Four strictly correlated electrons in a row of two Gaussian dots

On a continuous line, the density ρ is a sum of normalized peaks, with weights 1.5 for exp(−x²) and 2.5 for exp(−(x − 3)²). Pairs at distance d repel with w = 1/d − 1/√(d² + 16). V is the least mean repulsion of any plan, a joint distribution of the four positions with density ρ.

Bounds on the repulsion are rounded outwards (lower ones down, upper ones up), but the terms of a sum to the nearest. Gaps come from the printed numbers.

Let N(x) be the mean number to the left of x. For falling, convex w, Seidl's plan is optimal (Colombo, De Pascale and Di Marino): draw t uniformly from (0, 1), and put the electrons where N(x) = t, t + 1, t + 2 and t + 3. It keeps the count in every interval as steady as whole numbers allow. Here the electrons' territories meet at x = 0.30, 2.41 and 3.18.

To bound its energy, cut t into K equal slices. Since w is convex, a pair's mean repulsion in a slice is at least w at its mean distance (Jensen), and at most the chord of w there, drawn across all distances that the positions' ranges allow (w at the least, if they are unbounded). For K = 5, with the chords from unrounded positions:
t | ranges of the positions | mean positions | repulsion ≥ | ≤
0 to 0.2 | −∞ to −0.79, 0.30 to 0.59, 2.41 to 2.59, 3.18 to 3.33 | −1.142, 0.443, 2.499, 3.254 | 0.398 + 0.090 + 0.059 + 0.264 + 0.151 + 1.079 ≥ 2.04 | 2.45
0.2 to 0.4 | −0.79 to −0.44, 0.59 to 1.04, 2.59 to 2.75, 3.33 to 3.50 | −0.601, 0.792, 2.669, 3.413 | 0.482 + 0.112 + 0.073 + 0.306 + 0.172 + 1.098 ≥ 2.24 | 2.40
0.4 to 0.6 | −0.44 to −0.18, 1.04 to 1.79, 2.75 to 2.89, 3.50 to 3.70 | −0.306, 1.422, 2.821, 3.597 | 0.349 + 0.123 + 0.077 + 0.479 + 0.240 + 1.043 ≥ 2.31 | 2.55
0.6 to 0.8 | −0.18 to 0.06, 1.79 to 2.17, 2.89 to 3.04, 3.70 to 3.99 | −0.059, 2.002, 2.964, 3.837 | 0.263 + 0.131 + 0.078 + 0.796 + 0.318 + 0.901 ≥ 2.48 | 2.68
0.8 to 1 | 0.06 to 0.30, 2.17 to 2.41, 3.04 to 3.18, 3.99 to ∞ | 0.18, 2.29, 3.11, 4.31 | 0.253 + 0.140 + 0.068 + 0.975 + 0.272 + 0.594 ≥ 2.30 | 2.93

Averaging over the slices, with the last upper bound standing for V in gap/V:
K | V ≥ | V ≤ | gap/V | time
1 | 2.11 | no bound | – | 0.01 s
2 | 2.24 | 4.36 | 92% | 0.01 s
5 | 2.274 | 2.602 | 14% | 0.03 s
20 | 2.2924 | 2.3190 | 1.2% | 0.09 s
100 | 2.29405 | 2.29613 | 0.091% | 0.4 s
500 | 2.294195 | 2.294413 | 0.0095% | 2 s

The dual certificate is the Kantorovich potential u, whose slope at x is the leftward force from the other electrons when one is at x. With u(−∞) = 0, uncertified and from unrounded positions:
x | ρ | N(x) | the others | u′ | u
−1.5 | 0.089 | 0.025 | 0.3, 2.4, 3.2 | 0.34 | 0.45
−1 | 0.31 | 0.118 | 0.5, 2.5, 3.3 | 0.54 | 0.67
−0.5 | 0.66 | 0.360 | 0.9, 2.7, 3.5 | 0.59 | 0.97
0 | 0.85 | 0.750 | 2.1, 3.0, 3.9 | 0.33 | 1.18
0.5 | 0.66 | 1.141 | −0.9, 2.5, 3.3 | −0.15 | 1.27
1 | 0.34 | 1.388 | −0.5, 2.7, 3.5 | −0.003 | 1.21
1.5 | 0.24 | 1.517 | −0.3, 2.8, 3.6 | 0.45 | 1.32
2 | 0.53 | 1.693 | −0.1, 3.0, 3.8 | 1.14 | 1.71
2.5 | 1.1 | 2.099 | −1.1, 0.4, 3.3 | 1.49 | 2.42
3 | 1.4 | 2.750 | 0.0, 2.1, 3.9 | −0.10 | 2.97
3.5 | 1.1 | 3.401 | −0.4, 1.0, 2.7 | −1.94 | 2.22
4 | 0.52 | 3.803 | 0.1, 2.2, 3.0 | −1.39 | 1.36
4.5 | 0.15 | 3.958 | 0.3, 2.4, 3.1 | −0.76 | 0.83

Moving the peaks, with their shapes fixed (K = 200):
centres | V ≥ | V ≤
0, 1.5 | 3.85434 | 3.85530
0, 2.25 | 2.79208 | 2.79290
0, 4.5 | 1.93454 | 1.93533
0, 6 | 1.81762 | 1.81855